Contact forces on a line: energy bounds for AAB, ABB and AABB with masses 4 : 1

Particles on a continuous line, at zero total momentum, have H = Σpᵢ²/2mᵢ − Σgᵢⱼ δ(xᵢ − xⱼ), with ħ = 1, masses m_A = 4 and m_B = 1, and couplings g_AA = 0, g_AB = 1 and g_BB = 3. Like particles are bosons. Bound the bottom E of the spectrum of AAB, ABB and AABB, and test its stability.

Bounds given as decimals are rounded outwards (lower ones down, upper ones up), and decimal values of ε down. Percentages come from the printed numbers.

Pairs. If the kinetic energy is shared out as Σaᵢⱼpᵢⱼ², with pᵢⱼ conjugate to xᵢ − xⱼ, each attractive pair contributes at least −g²/4a. With μ the reduced mass, the naive a = 1/[2μ(N − 1)], for N particles, drops the pairs' overall motion, and Hall and Post's a = (mᵢ + mⱼ)/(2μΣm) does not. Their optimized version also mixes spectators' momenta into each pᵢⱼ (particles are numbered alphabetically). Percentages are gaps to the best upper bound, relative to its size.
For AAB, the attractive pairs AB get a = 5/16 and E ≥ 2 × (−4/5) = −8/5 (74%), or a = 25/72 and E ≥ 2 × (−18/25) = −36/25 (57%). With p₁₃ = (p₁ − p₃)/2 + (1/1202)p₂, the shares can be a = 0.49944, rounded down, and E ≥ −1.0012 (8.8%).
For ABB, the attractive pairs AB and BB get a = (5/16, 1/2) and E ≥ 2 × (−4/5) − 9/2 = −61/10 (61%), or a = (25/48, 1/3) and E ≥ 2 × (−12/25) − 27/4 ≥ −7.710 (103%). With p₁₂ = (p₁ − p₂)/2 − (1/18)p₃ and p₂₃ = (p₂ − p₃)/2, the shares can be a = (0.3099, 0.8775), rounded down, and E ≥ −4.178 (10%).
For AABB, the attractive pairs AB and BB get a = (5/24, 1/3) and E ≥ 4 × (−6/5) − 27/4 = −231/20 (105%), or a = (5/16, 1/5) and E ≥ 4 × (−4/5) − 45/4 = −289/20 (156%). With p₁₃ = (p₁ − p₃)/2 + (1/44)p₂ − (1/22)p₄ and p₃₄ = (p₃ − p₄)/2, the shares can be a = (0.27387, 0.77365), rounded down, and E ≥ −6.560 (16%).

Orderings. Cut space into the orderings of the particles, and split each contact's g into shares y and y′ for the two orderings that meet there. In one ordering, give the particles numbers u that step up by y from left to right. Completing the squares |∂ᵢΨ + 2mᵢuᵢΨ|², with Σmu shifted to 0, absorbs those shares and leaves the energy ε = −2[Σmu² − (Σmu)²/Σm], so E ≥ min ε. One choice is y = g/2. Another is Barta's, 2mᵢuᵢ = −∂ᵢ ln ψ for ψ = exp(−Σκᵢⱼ|xᵢ − xⱼ|) with κ = μg, and then ε is ψ's local energy. Mirror images are counted together.
For AAB, κ = 0 (AA) and 4/5 (AB).
ordering | ε for y = g/2 | 2mu from ψ | its ε
AAB | −4/9 | −4/5, −4/5, 8/5 | −36/25
ABA | −4 | −4/5, 0, 4/5 | −4/25
Halving is limited by ABA, where u = (0, 1/2, 1) and E ≥ −2[17/4 − (9/2)²/9] = −4 (335%). Barta's choice is limited by AAB, and gives E ≥ −36/25 (57%).
For ABB, κ = 4/5 (AB) and 3/2 (BB).
ordering | ε for y = g/2 | 2mu from ψ | its ε
ABB | −77/12 | −8/5, −7/10, 23/10 | −3.210
BAB | −1 | −23/10, 0, 23/10 | −5.290
Halving is limited by ABB, where u = (0, 1/2, 2) and E ≥ −2[17/4 − (5/2)²/6] = −77/12 (69%). Barta's choice is limited by BAB, and gives E ≥ −5.290 (40%).
For AABB, κ = 0 (AA), 4/5 (AB) and 3/2 (BB).
ordering | ε for y = g/2 | 2mu from ψ | its ε
AABB | −29/4 | −8/5, −8/5, 1/10, 31/10 | −109/20
ABAB | −29/5 | −8/5, −3/2, 0, 31/10 | −25/4
ABBA | −109/4 | −8/5, −3/2, 3/2, 8/5 | −2.890
BAAB | −1 | −31/10, 0, 0, 31/10 | −9.610
Halving is limited by ABBA, where u = (0, 1/2, 2, 5/2) and E ≥ −2[117/4 − (25/2)²/10] = −109/4 (383%). Barta's choice is limited by BAAB, and gives E ≥ −9.610 (70%).

Best shares. Maximizing min ε, with y + y′ ≥ g at each contact, is a convex problem, whose solution is rounded here. The last column compares its multipliers with the orderings' probabilities in the best one-term trial state, each rounded so that they add up to 1. For AAB:
ordering | y | ε | probability
AAB | 0, 0.75 | −1.0000 | 0.750 / 0.632
ABA | 0.25, 0.25 | −1.0000 | 0.250 / 0.368
So E ≥ −1.0000 (8.7%, 0.04 s).
For ABB:
ordering | y | ε | probability
ABB | 0.02, 1.5 | −3.832 | 0.656 / 0.708
BAB | 0.98, 0.98 | −3.842 | 0.344 / 0.292
So E ≥ −3.842, and with six decimals in y, E ≥ −3.835 (1.1%, 0.01 s).
For AABB:
ordering | y | ε | probability
AABB | 0, 0.3, 1.5 | −5.778 | 0.374 / 0.357
ABAB | −0.2, 0.7, 1.28 | −5.854 | 0.319 / 0.319
ABBA | −0.28, 1.5, −0.28 | −5.785 | 0.120 / 0.192
BAAB | 1.2, 0, 1.2 | −5.760 | 0.187 / 0.132
So E ≥ −5.854, and with six decimals in y, E ≥ −5.800 (2.9%, 0.02 s).

Upper bounds. The state exp(−Σ c × gap between neighbours) is continuous if each rate c depends only on the two groups that the gap separates, and an ordering then has weight Π1/c, as does its mirror image.
For AAB, ψ has c = 4/5 (A|AB) and 8/5 (B|AA), and the weighted mean of its ε gives E ≤ −4/5. Rates (1.2, 1.4) give −0.9000, and a sum of six such terms gives −0.9199 (0.1 s).
For ABB, ψ has c = 8/5 (A|BB) and 23/10 (B|AB), and the weighted mean of its unrounded ε gives E ≤ −3.746. Rates (1.9, 2.3) give −3.778, and a sum of six such terms gives −3.792 (0.2 s).
For AABB, ψ has c = 8/5 (A|ABB), 31/10 (B|AAB), 16/5 (AA|BB) and 31/10 (AB|AB), and the weighted mean of its unrounded ε gives E ≤ −5.260. Rates (2.4, 2.9, 3.3, 3.7) give −5.558, and a sum of six such terms gives −5.638 (0.8 s).

Result. The same method bounds the fragments, whose energies are the break-up thresholds. For AAB, −1.0000 ≤ E ≤ −0.9199. The thresholds obey E(AB) ≥ −2/5 and E(AA) ≥ 0, so AAB is stable by at least 0.51. For ABB, −3.835 ≤ E ≤ −3.792. The thresholds obey E(BB) ≥ −9/4 and E(AB) ≥ −2/5, so ABB is stable by at least 1.5. For AABB, −5.800 ≤ E ≤ −5.638. The thresholds obey E(ABB) ≥ −3.835, E(BB) + E(AA) ≥ −2.250, E(AAB) ≥ −1.000 and E(AB) + E(AB) ≥ −0.800, so AABB is stable by at least 1.8.